Keeping one direction of a positive remainder for a well between two plateaus

(a) A particle on the line has H = −d²/dx² + V with V = 8 tanh⁴x + (1/2) tanh²x + (1/4) tanh x (ħ²/2m = 1). E₀ is its lowest energy. Compare V with a solvable potential, then improve that bound by the Cauchy–Schwarz inequality.
(b) As in (a), with V = 8 tanh⁴x + (1/2) tanh²x + (1/2) tanh x.
(c) As in (a), with V = 8 tanh⁴x + (1/2) tanh²x + 2 tanh x.

Bounds are rounded outwards (lower ones down, upper ones up). Percentages come from the rounded numbers as printed.

(a) Put t = tanh x ∈ (−1, 1), so that t′ = 1 − t² and V = 8t⁴ + t²/2 + t/4, which tends to 33/4 on the left and 35/4 on the right.

With the Rosen–Morse potential V₀ = 6t², H₀ has levels eₙ = 6 − (2 − n)² while 2 − n > 0, and a continuum from 6. It has φ = sech²x at energy e₀ = 2 and a gap Δ = 3 above it. The remainder P = V − V₀ + 11/10 is nonnegative,
  V − V₀ + 11/10 = 8t⁴ − 11t²/2 + t/4 + 11/10 = (t + 3/5)²[8(t − 3/5)² + 807/6800] + (961/6800)(t + 59/155)² ≥ 0
and dropping it gives E₀ ≥ 2 − 11/10 = 9/10.

Keep instead P ≥ |Pφ⟩⟨Pφ|/⟨P⟩ and H₀ ≥ e₀ + Δ(1 − |φ⟩⟨φ|). Their sum exceeds e₀ by at least the lower eigenvalue δ of a 2 × 2 matrix on the span of φ and Pφ, with trace Δ + ⟨P²⟩/⟨P⟩ and determinant Δ⟨P⟩. Averaging over the normalized φ², (n + 4)⟨tⁿ⁺¹⟩ = n⟨tⁿ⁻¹⟩, so ⟨t⟩ = 0, ⟨t²⟩ = 1/5, ⟨t³⟩ = 0, ⟨t⁴⟩ = 3/35, ⟨t⁵⟩ = 0, ⟨t⁶⟩ = 1/21 and ⟨t⁸⟩ = 1/33. Then
  ⟨P⟩ = ⟨8t⁴ − 11t²/2 + t/4 + 11/10⟩ = 24/35 − 11/10 + 11/10 = 24/35
  ⟨P²⟩ = ⟨64t⁸ − 88t⁶ + 4t⁵ + 957t⁴/20 − 11t³/4 − 963t²/80 + 11t/20 + 121/100⟩ = 64/33 − 88/21 + 2871/700 − 963/400 + 121/100 = 60323/92400
  trace = 3 + (60323/92400)/(24/35) = 250403/63360 and determinant = 72/35
so E₀ ≥ 9/10 + δ = 9/10 + 250403/126720 − √((250403/126720)² − 72/35) > 1.516. From above, φ itself gives E₀ ≤ 9/10 + 24/35 = 111/70 < 1.586.

So 1.516 ≤ E₀ ≤ 1.586, a gap of 4.4% of the zero-point energy (1.59). Numerically (uncertified) E₀ ≈ 1.5692. On the same scale the lower bounds 0.900 and 1.516 miss it by 42% and 3.3%, and the upper by 1.1%. The projection recovers 92% of what dropping P lost.

(b) Put t = tanh x ∈ (−1, 1), so that t′ = 1 − t² and V = 8t⁴ + t²/2 + t/2, which tends to 8 on the left and 9 on the right.

With the Rosen–Morse potential V₀ = 6t², H₀ has levels eₙ = 6 − (2 − n)² while 2 − n > 0, and a continuum from 6. It has φ = sech²x at energy e₀ = 2 and a gap Δ = 3 above it. The remainder P = V − V₀ + 5/4 is nonnegative,
  V − V₀ + 5/4 = 8t⁴ − 11t²/2 + t/2 + 5/4 = 8(t² − 3/8)² + (1/2)(t + 1/2)² ≥ 0
and dropping it gives E₀ ≥ 2 − 5/4 = 3/4.

Averaging over the normalized φ², (n + 4)⟨tⁿ⁺¹⟩ = n⟨tⁿ⁻¹⟩, so ⟨t⟩ = 0, ⟨t²⟩ = 1/5, ⟨t³⟩ = 0, ⟨t⁴⟩ = 3/35, ⟨t⁵⟩ = 0, ⟨t⁶⟩ = 1/21 and ⟨t⁸⟩ = 1/33. Then
  ⟨P⟩ = ⟨8t⁴ − 11t²/2 + t/2 + 5/4⟩ = 24/35 − 11/10 + 5/4 = 117/140
  ⟨P²⟩ = ⟨64t⁸ − 88t⁶ + 8t⁵ + 201t⁴/4 − 11t³/2 − 27t²/2 + 5t/4 + 25/16⟩ = 64/33 − 88/21 + 603/140 − 27/10 + 25/16 = 485/528
  trace = 3 + (485/528)/(117/140) = 63307/15444 and determinant = 351/140
so E₀ ≥ 3/4 + δ = 3/4 + 63307/30888 − √((63307/30888)² − 351/140) > 1.498. From above, φ itself gives E₀ ≤ 3/4 + 117/140 = 111/70 < 1.586.

So 1.498 ≤ E₀ ≤ 1.586, a gap of 5.4% of the zero-point energy (1.63). Numerically (uncertified) E₀ ≈ 1.5581. On the same scale the lower bounds 0.750 and 1.498 miss it by 50% and 3.7%, and the upper by 1.7%. The projection recovers 93% of what dropping P lost.

(c) Put t = tanh x ∈ (−1, 1), so that t′ = 1 − t² and V = 8t⁴ + t²/2 + 2t, which tends to 13/2 on the left and 21/2 on the right.

With the Rosen–Morse potential V₀ = 6t² + 2t, H₀ has levels eₙ = 6 − (2 − n)² − 1/(2 − n)² while 2 − n > 1, and a continuum from 4. It has φ = e^(−x/2) sech²x at energy e₀ = 7/4 and a gap Δ = 9/4 above it. The remainder P = V − V₀ + 19/20 is nonnegative,
  V − V₀ + 19/20 = 8t⁴ − 11t²/2 + 19/20 = 8(t² − 11/32)² + 3/640 ≥ 0
and dropping it gives E₀ ≥ 7/4 − 19/20 = 4/5.

Averaging over the normalized φ², (n + 4)⟨tⁿ⁺¹⟩ = n⟨tⁿ⁻¹⟩ − ⟨tⁿ⟩, so ⟨t²⟩ = 1/4, ⟨t⁴⟩ = 1/8, ⟨t⁶⟩ = 5/64 and ⟨t⁸⟩ = 7/128. Then
  ⟨P⟩ = ⟨8t⁴ − 11t²/2 + 19/20⟩ = 1 − 11/8 + 19/20 = 23/40
  ⟨P²⟩ = ⟨64t⁸ − 88t⁶ + 909t⁴/20 − 209t²/20 + 361/400⟩ = 7/2 − 55/8 + 909/160 − 209/80 + 361/400 = 477/800
  trace = 9/4 + (477/800)/(23/40) = 378/115 and determinant = 207/160
so E₀ ≥ 4/5 + δ = 4/5 + 189/115 − √((189/115)² − 207/160) > 1.257. From above, φ itself gives E₀ ≤ 4/5 + 23/40 = 11/8 = 1.375.

So 1.257 ≤ E₀ ≤ 1.375, a gap of 6.3% of the zero-point energy (1.86). Numerically (uncertified) E₀ ≈ 1.3417. On the same scale the lower bounds 0.800 and 1.257 miss it by 29% and 4.6%, and the upper by 1.8%. The projection recovers 84% of what dropping P lost.